The vertical singlet–triplet gap of PBr, by partitioning

PBr has a bond of 2.20 Å, with z pointing from P to Br. Ĥ is the Coulomb Hamiltonian of 12 electrons (38 more are frozen) in 8 orbitals: 10σ² 11σ² 12σ² 5π⁴ 6π² of Hartree–Fock (ROHF) in cc-pVTZ, and the virtual combination closest to the STO-3G space. Its rounded integrals define a finite-basis problem, not the continuum one. Energies are in mEh, with totals counted from E(ROHF) = −2913.208 Eh. The spin-averaged Fock levels are 10σ −1038 (86% on Br), 11σ −734 (74% on P), 12σ −467 (54% on Br), 5π −451 (95% on Br), 6π −165 (95% on P) and 13σ 217 (66% on P). Percentages are uncertified weights of orbitals on atoms and, below, of vectors in excitations i → a of the ROHF determinant (only the largest are listed). The active orbitals are then relaxed to minimize the mean energy of the two states below (CASSCF), and keep their names.

Bound G = E(triplet) − E(singlet) between the lowest states of each spin in these orbitals (labels in C₂v), from growing sets of perturbatively selected configurations. Bounds are rounded outwards. Widths are taken from the printed bounds; other table entries, intermediate steps and diagnostics use unrounded values.

As an exception, the bounds on G come from the printed bounds on the two energies. The Ritz bound U is rounded up.

Each set starts from the heaviest configuration in its spin's lowest state, as found by an untimed diagonalization. The kept configurations give a Ritz bound U, with residual r. Replacing Ĥ's block among the others by anything smaller gives a lower bound, as a small Schur complement. Two choices are a flat floor q, and a scaled diagonal U + κ(D − U), with D each configuration's mean energy. The best q and κ are found from that whole block, and proved by Cholesky factorizations. For small r, the scaled bound is usually about U − e₂/κ, where e₂ = Σr²/(D − U) is the second-order correction.

The singlet (104 ¹A₁ states) starts from another filling of 6π². Left outside is a state that is 93% other fillings of 6π², too low for a useful κ. With a residual norm of 174.94 and q = 28, the flat bound is 46.85 − √(18.85² + 174.94²) ≈ −130.
kept | ms | U | ‖r‖ | q | flat bound | e₂ | κ | scaled bound | state that limits κ
1 | 5 | 65.8 | 175 | 28 | −129.1 | – | – | – | 93% other fillings of 6π²
3 | 8 | 37.7 | 127 | 198 | −56.0 | 18.0 | 0.46 | −3.3 | 66% 5π → 6π
8 | 8 | 28.6 | 94.4 | 239 | −26.3 | 9.76 | 0.53 | 8.6 | 39% 5π² → 6π²
15 | 8 | 22.2 | 71.8 | 443 | 9.4 | 4.19 | 0.54 | 14.1 | 44% 12σ 5π² → 6π² 13σ
27 | 5 | 19.2 | 38.3 | 444 | 14.9 | 1.29 | 0.66 | 17.0 | 45% 12σ 5π² → 6π² 13σ
47 | 6 | 17.97 | 16.0 | 444 | 17.27 | 0.169 | 0.69 | 17.70 | 49% 12σ² → 6π²
With 27 kept, the scaled bound is 0.79 under the uncertified 17.788, and the flat one 2.9. Plain U − e₂ is no bound: with 3 kept it gives 19.7, above that 17.788.

The triplet (96 ³A₂ states) starts from ROHF's occupations. Its largest second-order terms are 9.74 (12σ² → 13σ²), 6.73 (12σ 5π → 6π 13σ) and 2.98 (11σ² → 13σ²). With a residual norm of 148.58 and q = 179, the flat bound is 90.57 − √(88.43² + 148.58²) ≈ −82.4.
kept | ms | U | ‖r‖ | q | flat bound | e₂ | κ | scaled bound | state that limits κ
1 | 4 | 2.2 | 149 | 179 | −82.4 | 25.7 | 0.53 | −41.7 | 61% 5π → 6π
5 | 4 | −9.7 | 103 | 183 | −55.8 | 11.5 | 0.55 | −30.2 | 58% 5π → 6π
8 | 4 | −11.9 | 95.9 | 225 | −47.6 | 9.40 | 0.56 | −29.2 | 44% 5π² → 6π²
14 | 5 | −16.6 | 72.4 | 321 | −32.1 | 4.69 | 0.57 | −24.9 | 43% 5π² → 6π²
25 | 5 | −19.5 | 43.7 | 524 | −23.4 | 1.77 | 0.65 | −22.4 | 39% 11σ 5π² → 6π² 13σ
45 | 6 | −20.82 | 25.2 | 527 | −22.34 | 0.484 | 0.65 | −21.72 | 41% 11σ 5π² → 6π² 13σ
With 25 kept, the scaled bound is 1.1 under the uncertified −21.267, and the flat one 2.1. Ignoring the signs outside the kept 25, as Gershgorin's discs do, would cut κ from 0.65 to 0.18.

Factorizations show that no other symmetry of either spin in this space falls below its bound. Row by row, with the better lower bound, G lies in [−107.5, 131.3], [−67.9, −6.4], [−57.8, −20.5], [−47.1, −30.7], [−41.6, −36.5] and [−39.69, −38.52]. The last is [−1.081, −1.048] eV, with a width of 3.0% of the uncertified |G| = 39.05 mEh. In this space the triplet is lower, as row 2 is the first to show.

Varying P–Br, with new orbitals and about 45% kept:
P–Br | singlet | energy | triplet | energy | G
1.90 Å | ¹A₁, 97% other fillings of 6π² | [59.24, 59.39] | ³A₂, 98% ROHF's occupations | [24.48, 24.84] | [−34.91, −34.40]
2.20 Å | ¹A₁, 95% other fillings of 6π² | [17.70, 17.97] | ³A₂, 97% ROHF's occupations | [−21.72, −20.82] | [−39.69, −38.52]
2.60 Å | ¹A₁, 92% other fillings of 6π² | [41.376, 41.471] | ³A₂, 93% ROHF's occupations | [−2.59, −2.34] | [−44.061, −43.716]
3.00 Å | ¹A₁, 86% other fillings of 6π² | [76.94, 77.07] | ³A₂, 82% ROHF's occupations | [27.50, 27.64] | [−49.57, −49.30]
3.50 Å | ¹A₁, 70% other fillings of 6π² | [73.7, 106.2] | ³A₂, 54% ROHF's occupations | [46.955, 46.993] | [−59.245, −26.707]

So G falls at each step up to 3.00 Å.